Lower bounds from spin-reflection positivity for a 14-site piece of the square lattice in the attractive Hubbard model

The sites, with one orbital each, lie on a square grid:

     1   2   3
 4   5       6   7   8   9
    10  11  12      13  14

The 15 nearest-neighbour bonds are 1–2–3, 4–5, 6–7–8–9, 10–11–12, 13–14, 1–5, 3–6, 5–10, 6–12, 8–13 and 9–14. The Hamiltonian is H = −t Σ hᵢⱼ + U Σ nᵢ↑nᵢ↓, where hᵢⱼ = Σσ (c†ᵢσ cⱼσ + h.c.) hops along a bond. Here t = 1 and U = −1, so energies are in units of t.

E(N) is the lowest energy of this finite lattice model with N electrons. We certify E(6) and its even neighbours.

Bounds are rounded outwards (lower ones down, upper ones up), unless marked ≈. Differences and percentages come from the printed numbers, and errors marked < are rounded up.

Every multiplet of 6 electrons has a state with three of each spin. Its amplitudes form a 364×364 matrix W, indexed by the up and down occupations a and b. H acts as L(W) = TW + WT + D∘W, where T is the one-body operator for three spinless fermions, ∘ multiplies entries and D(a, b) = −a·b. So D is minus a Gram matrix.

Replacing a Hermitian W by |W| can't raise that term and changes no other, so some lowest state has W₀ ⪰ 0 (Lieb). If W ≻ 0 and L(W) ⪰ eW, then E(6) tr(W₀W) = tr(W₀L(W)) ≥ e tr(W₀W). This matrix form of Barta's bound needs only 364×364 factorizations for 132,496 amplitudes. The one-electron levels are ±2.262, ±2.061, ±1.700, ±1.414, ±0.805, ±0.313 and 0 (twice). W = 1 has L(W) = 2T − 3, so the lowest three give e ≈ 2×(−6.023) − 3 = −15.046. The best determinant found gives −12.82992 and a converged Lanczos vector −12.94131. Errors below are measured from the latter, as shares of the correlation energy between the two, 0.11139.

The matrix exp(−βT) is a number-projected BCS state, and multiplying its entries by exp(−gD), a Gutzwiller factor, keeps it positive. With tr W² = 1 and δ = 10⁻⁷ added to the diagonal, the largest e and the Rayleigh quotient bracket E(6) (a dash is below −100):

β | g = 0 | g = 0.05 | g = 0.1 | g = 0.2 | g = 0.3
0.3 | [−13.87, −8.3] | [−13.91, −8.1] | [−13.94, −7.9] | [−14.1, −7.6] | [−14.1, −7.2]
0.5 | [−13.50, −10.3] | [−13.54, −10.1] | [−13.57, −9.9] | [−13.65, −9.6] | [−13.72, −9.2]
0.7 | [−13.31, −11.3] | [−13.32, −11.2] | [−13.35, −11.1] | [−13.42, −10.8] | [−13.49, −10.5]
1.5 | [–, −12.54] | [−39, −12.56] | [−17.1, −12.56] | [−13.10, −12.50] | [−13.15, −12.38]
3 | [–, −12.75] | [−50, −12.80] | [−27, −12.83] | [−18.7, −12.848] | [−17.0, −12.79]
10 | [–, −12.80] | [−79, −12.855] | [−84, −12.890] | [–, −12.915] | [–, −12.877]

The best lower bound here, at β = 1.5 and g = 0.2, errs by 142%, and the best upper bound, at β = 10 and g = 0.2, by 24%. The latter state's own lower bound is worse than that of W = 1. Lanczos vectors grown from W = 1 needn't be positive, so δ is tuned for their lower bounds.

steps | least eigenvalue of W | δ | E(6) ≥ | error | E(6) ≤ | error
4 | −0.04 | 0.1 | −13.77 | 744% | −10.842 | >1000%
8 | −0.01 | 0.03 | −13.14 | 178% | −12.659 | 253%
12 | −0.02 | 0.3 | −13.61 | 600% | −12.892 | 44%
16 | −0.02 | 0.3 | −13.99 | 941% | −12.9365 | 4.3%
24 | −5×10⁻⁵ | 3×10⁻⁴ | −13.14 | 178% | −12.94130 | 0.0090%
32 | −6×10⁻⁷ | 10⁻⁵ | −12.9473 | 5.4% | −12.94131 | <0.009%

After 77 Lanczos steps, W's eigenvalues begin 0.981, 0.094, 0.085, 0.067 and 0.062, and 12 of the 364 are below 10⁻⁷. With δ = 10⁻⁹ it proves −12.94132 ≤ E(6) ≤ −12.94131, in 0.7 s. Other sectors go the same way.

N | size of W | free electrons | E(N) ≥ | E(N) ≤ | E(N) − E(N − 2)
2 | 14 | −4.524 | −4.6960 | −4.6959 | –
4 | 91 | −8.646 | −9.0670 | −9.0669 | [−4.3711, −4.3709]
6 | 364 | −12.046 | −12.9414 | −12.9413 | [−3.8745, −3.8743]
8 | 1001 | −14.874 | −16.2692 | −16.2691 | [−3.3279, −3.3277]

So at N = 6 the next pair costs 0.5464 to 0.5468 more than the last, against 0.572 for free electrons.